Critical couplings of the tail 1/r⁸ with interior 3, from Birman–Schwinger traces

In the continuum in three dimensions, H = −∇² − g v(r) (ħ = 1, mass ½), with v(r) = 3 for r < 1 and v(r) = 1/r⁸ beyond. Bound states with ℓ = 3 appear at couplings g₁ < g₂ < …. Bound the first two from the sums Tₙ = Σⱼ gⱼ⁻ⁿ, then repeat for ℓ = 4 and for ℓ = 5.

Bounds are rounded outwards (lower ones down, upper ones up). Percentages come from the printed numbers.

At zero energy and r < 1 the radial function is r³f, with f″ + 8f′/r = −g v f and f(0) = 1, and for r > 1 the decaying radial function is h/r⁴, with h″ − 6h′/r = −g v h and h(∞) = 1. They match when the Jost function D(g) = f h + (f′h − f h′)/7, at r = 1, vanishes. In f = Σ(−g)ⁿfₙ and h = Σ(−g)ⁿhₙ, each order multiplies by v and then turns r^p into r^(p+2)/((p + 2)(p + 9)) inside, and r^(−p) into r^(2−p)/((p − 2)(p + 5)) outside. With D = Σ(−g)ⁿdₙ:

f₁ = r²/6 and h₁ = 1/(78r⁶), so at r = 1, f₁ = 1/6, f₁′ = 1/3, h₁′ = −1/13
d₁ = 3/14 + 1/42 = 5/21 ≈ 0.2380952
f₂ = r⁴/88 and h₂ = 1/(17784r¹²), so at r = 1, f₂ = 1/88, f₂′ = 1/22, h₂′ = −1/1482
d₂ = 1/56 + 5/1092 + 1/6552 = 37/1638 ≈ 0.02258852
f₃ = r⁶/2288 and h₃ = 1/(8002800r¹⁸), so at r = 1, f₃ = 1/2288, f₃′ = 3/1144, h₃′ = −1/444600
d₃ = 1/1232 + 17/48048 + 1/35568 + 1/2240784 = 283/237006 ≈ 0.001194063
d₄ ≈ 0.00004080382, d₅ ≈ 9.823221×10⁻⁷, d₆ ≈ 1.763042×10⁻⁸

Decimals are shown rounded, and later steps use unrounded values. D is the determinant Π(1 − g/gⱼ) of a positive kernel, so T₁ = d₁, T₂ = d₁T₁ − 2d₂, and so on by Newton's identities:

T₂ = 25/441 − 37/819 = 22/1911 ≈ 0.01151230
T₃ = 110/40131 − 185/34398 + 283/79002 = 2642/2795793 ≈ 0.0009449913
T₄ = 13210/58711653 − 407/1565109 + 1415/4977126 − 490307/3004051050 = 149246/1734662475 ≈ 0.00008603749
T₅ ≈ 8.081978×10⁻⁶, T₆ ≈ 7.675576×10⁻⁷

Positivity means Tₙ^(−1/n) < g₁ < Tₙ₋₁/Tₙ. By Bonferroni's inequalities, the first zero of D cut off at order n is a lower bound for odd n and an upper one for even n. A validated node count gives 10.45844 < g₁ < 10.45845, and brackets give each printed bound's relative error, from the middle of that interval.

n | Tₙ^(−1/n) | Tₙ₋₁/Tₙ | zero at order n
1 | 4.2 (60%) | none | 4.2 (60%)
2 | 9.3 (11%) | 20.7 (98%) | none
3 | 10.19 (2.6%) | 12.2 (17%) | 7.3 (30%)
4 | 10.383 (0.72%) | 10.99 (5.1%) | none
5 | 10.435 (0.22%) | 10.65 (1.8%) | 9.79 (6.4%)
6 | 10.4507 (0.074%) | 10.530 (0.68%) | 10.66 (1.9%)

Four traces also define a 2×2 Ritz problem, (T₁ − gT₂)(T₃ − gT₄) = (T₂ − gT₃)², or g² − 98.54366g + 948.5470 = 0. Its roots G₁ ≈ 10.8119 and G₂ ≈ 87.732 give g₁ ≤ 10.82, 1.5 times closer than T₃/T₄, and g₂ ≤ 87.8. Taking G₂⁻⁴ ≈ 1.69×10⁻⁸ out of T₄ raises that trace's bound from 10.38312 to g₁ ≥ 10.38363, which removes 0.68% of its error. Taking G₁⁻³ ≈ 0.00079121 out of T₃ gives g₂ ≥ 18.6, which is 28% below the node count's g₂ ≈ 25.947.

For ℓ = 4, the divisors are (p + 2)(p + 11) and (p − 2)(p + 7), and D = f h + (f′h − f h′)/9:
f₁ = 3r²/22 and h₁ = 1/(90r⁶), so at r = 1, f₁ = 3/22, f₁′ = 3/11, h₁′ = −1/15
d₁ = 1/6 + 1/54 = 5/27 ≈ 0.1851852
f₂ = 9r⁴/1144 and h₂ = 1/(22680r¹²), so at r = 1, f₂ = 9/1144, f₂′ = 9/286, h₂′ = −1/1890
d₂ = 1/88 + 17/5940 + 1/9720 = 383/26730 ≈ 0.01432847
f₃ = 3r⁶/11440 and h₃ = 1/(11022480r¹⁸), so at r = 1, f₃ = 3/11440, f₃′ = 9/5720, h₃′ = −1/612360
d₃ = 1/2288 + 19/102960 + 23/1496880 + 1/3674160 = 41851/65675610 ≈ 0.0006372381
d₄ = 153283/8184191400
T₂ = 25/729 − 383/13365 = 226/40095 ≈ 0.005636613
T₃ = 226/216513 − 383/144342 + 41851/21891870 = 29762/98513415 ≈ 0.0003021111
T₄ ≈ 0.00005594651 − 0.00008076404 + 0.00011800705 − 0.00007491663 ≈ 0.00001827289
Then g² − 143.3543g + 2061.650 = 0, so 15.29 ≤ g₁ ≤ 16.22 and, from T₃, 24.5 ≤ g₂ ≤ 127.2.

For ℓ = 5, the divisors are (p + 2)(p + 13) and (p − 2)(p + 9), and D = f h + (f′h − f h′)/11:
f₁ = 3r²/26 and h₁ = 1/(102r⁶), so at r = 1, f₁ = 3/26, f₁′ = 3/13, h₁′ = −1/17
d₁ = 3/22 + 1/66 = 5/33 ≈ 0.1515152
f₂ = 3r⁴/520 and h₂ = 1/(28152r¹²), so at r = 1, f₂ = 3/520, f₂′ = 3/130, h₂′ = −1/2346
d₂ = 9/1144 + 19/9724 + 1/13464 = 433/43758 ≈ 0.009895333
f₃ = 3r⁶/17680 and h₃ = 1/(14695344r¹⁸), so at r = 1, f₃ = 3/17680, f₃′ = 9/8840, h₃′ = −1/816408
d₃ = 3/11440 + 21/194480 + 25/2683824 + 1/5574096 = 17197/45289530 ≈ 0.0003797125
d₄ ≈ 9.788411×10⁻⁶
T₂ = 25/1089 − 433/21879 = 254/80223 ≈ 0.003166174
T₃ = 1270/2647359 − 2165/1444014 + 17197/15096510 = 12134/101482095 ≈ 0.0001195679
T₄ ≈ 0.000018116347 − 0.000031330350 + 0.000057532195 − 0.000039153645 ≈ 5.164547×10⁻⁶
Then g² − 196.5259g + 3936.843 = 0, so 20.97 ≤ g₁ ≤ 22.7 and, from T₃, 31.0 ≤ g₂ ≤ 174.

In these two cases node counts give g₁ ≈ 15.474 and 21.326, and g₂ ≈ 34.274 and 43.510, so g₂/g₁ goes from 2.48 to 2.21 and 2.04. Bargmann's 1/T₁ now falls short of g₁ by 65% and 69%, and T₂^(−1/2) by 14% and 17%. These intervals don't order the second ℓ = 3 level and the first ℓ = 5 level, which the node count puts at g ≈ 25.947 and 21.326.